Temple's bound for H₅⁴⁺ as a piece of the simple cubic lattice

Nuclei 1–5, each of charge 1, are fixed at (0,0,0), (0,0,1), (1,0,1), (1,1,1) and (2,1,1), in units of 3. An electron in ℝ³, at distances r₁, …, r₅ from them, has H = −½Δ − 1/r₁ − … − 1/r₅ in atomic units. We enclose its ground energy E from a trial function's mean ⟨H⟩ and variance σ².

Bounds are rounded outwards (lower ones down, upper ones up), and gaps come from the printed numbers. Each basis's ⟨H⟩ and Eckart's numerator are rounded up, and ρ and Eckart's denominator down.

The point group is C₁, and no two sites are equivalent. The distances, which the sums use unrounded, are
site | to 1 | to 2 | to 3 | to 4 | to 5 | others' charge/distance, summed | ⟨H⟩ in its 1s orbital
1 | 0 | 3 | 4.24 | 5.20 | 7.35 | 0.898 | −1.39
2 | 3 | 0 | 3 | 4.24 | 6.71 | 1.05 | −1.54
3 | 4.24 | 3 | 0 | 3 | 4.24 | 1.14 | −1.63
4 | 5.20 | 4.24 | 3 | 0 | 3 | 1.09 | −1.59
5 | 7.35 | 6.71 | 4.24 | 3 | 0 | 0.854 | −1.35

If ρ is at most the next level, then ⟨(H−E)(H−ρ)⟩ ≥ 0, so E ≥ ⟨H⟩ − σ²/(ρ − ⟨H⟩) once ⟨H⟩ < ρ. Birman–Schwinger with N Sturmian shells on each of the 5 sites and a bounded tail certifies these floors under the first three levels:
N | lowest | second | third | time
2 | −2.75 | −2.74 | −2.73 | 70 ms
4 | −1.88 | −1.79 | −1.71 | 0.1 s
6 | −1.78 | −1.63 | −1.52 | 0.4 s
8 | −1.77 | −1.60 | −1.48 | 2.0 s
9 | −1.758 | −1.586 | −1.467 | 3.5 s
So take ρ = −1.59.

As a first trial function u, add up
2e^(−0.8r₁²);
e^(−0.1r₂²) + 5e^(−0.8r₂²);
2e^(−0.1r₃²) + 10e^(−0.8r₃²);
e^(−0.1r₄²) + 7e^(−0.8r₄²);
2e^(−0.8r₅²).
With T = −½Δ and V = T − H, normalized u has ⟨T⟩ = 0.3965, ⟨V⟩ = 2.0562, ‖Tu‖² = 0.623, 2⟨Tu,Vu⟩ = 2.477 and ⟨V²⟩ = 4.998. So ⟨H⟩ is in [−1.6598, −1.6597] and σ² = ‖Hu‖² − ⟨H⟩² ≈ 0.623 − 2.477 + 4.998 − 2.755, from unrounded integrals, is at most 0.389, which gives E ≥ −1.6598 − 0.389/0.0697 ≥ −7.25.

Now give each site Gaussians with exponents 0.02×2.5ʲ, j = 0–31 for s, 1–10 for p, 1–6 for d and 2–4 for f; the interval integrals take 22 s. Temple uses the Ritz vector, and Lehmann's bound is Temple's maximized over the basis, which grows in j or in angular momentum, whichever gives the smaller σ². The split is the percentage of σ² within 0.12 of a site, from 0.12 to 1.2, and beyond 1.2 (uncertified).
basis | size | ⟨H⟩ | σ² ≤ | split | Temple | Lehmann | its gap/(−E)
s, j≤3 | 20 | −1.670 | 0.286 | 32/52/16 | −5.25 | −5.07 | 194%
s, j≤6 | 35 | −1.719 | 0.220 | 75/16/9 | −3.43 | −3.19 | 84%
s, j≤10 | 55 | −1.721 | 0.0683 | 58/13/29 | −2.25 | −2.21 | 28%
s, j≤15 | 80 | −1.721 | 0.0330 | 13/27/60 | −1.98 | −1.96 | 14%
sp, j≤15 | 230 | −1.7483 | 0.00604 | 63/8/29 | −1.787 | −1.785 | 2.1%
sp, j≤20 | 255 | −1.7483 | 0.00274 | 17/18/65 | −1.766 | −1.764 | 0.90%
spd, j≤20 | 405 | −1.74930 | 0.000560 | 69/7/24 | −1.7529 | −1.7527 | 0.19%
spd, j≤25 | 430 | −1.74930 | 0.000214 | 19/18/63 | −1.7507 | −1.7506 | 0.074%
spdf, j≤25 | 535 | −1.749347 | 5.89×10⁻⁵ | 68/11/21 | −1.74972 | −1.74969 | 0.020%
spdf, j≤31 | 565 | −1.749347 | 2.25×10⁻⁵ | 15/30/55 | −1.74949 | −1.74946 | 0.0065%
In the last row Temple's bound is 2.25×10⁻⁵/0.159 ≈ 0.00014 under ⟨H⟩, and beats the Sturmian floor −1.758.

Raising the top exponent from 4.9 to 191 divides σ² by 3.2 and lifts Temple's bound by 1.2, while the unrounded ⟨H⟩ moves by 0.002. A missing cusp costs variance in proportion to (charge × ψ)² at the site. The best ψ has |ψ| = 0.079 at {1}, |ψ| = 0.22 at {2}, |ψ| = 0.39 at {3}, |ψ| = 0.28 at {4} and |ψ| = 0.064 at {5}, which, counting every site, predicts shares of 2%, 17%, 53%, 27% and 1%; within 0.12 of the sites, the row s, j≤6 has 2%, 16%, 53%, 27% and 2% (rounded to total 100%).

Leaving out some of the 565 functions moves the two unrounded bounds as follows:
left out | ⟨H⟩ rises by | Lehmann falls by
j>10 | 7.1×10⁻⁶ | 0.21
exponents up to 0.05 | 3.9×10⁻⁷ | 4.9×10⁻⁶
p | 0.0019 | 0.034
d | 0.00067 | 0.0086
f | 4.3×10⁻⁵ | 0.00084
those on {1} | 0.0013 | 0.0028
those on {2} | 0.0089 | 0.0093
those on {3} | 0.030 | 0.20
those on {4} | 0.015 | 0.014
those on {5} | 0.00092 | 0.0024

The second level's floor from N = 4, −1.79, is under E itself and can't serve as ρ. With ρ = −1.63 from N = 6, Temple's last gap would be 0.00019 in place of 0.00014. Lehmann's method with two levels under ρ = −1.47 gives E ≥ −1.74942. Its floor for the second level, with the second Ritz value, puts that level in [−1.57188, −1.57170], which is [0.17746, 0.17772] above E. By Eckart's inequality, at most (⟨H⟩ − E)/(ρ − E) ≤ 7.3×10⁻⁵/0.159 ≤ 0.00046 of the last Ritz vector's squared norm lies outside the true state. Altogether −1.74942 ≤ E ≤ −1.749347.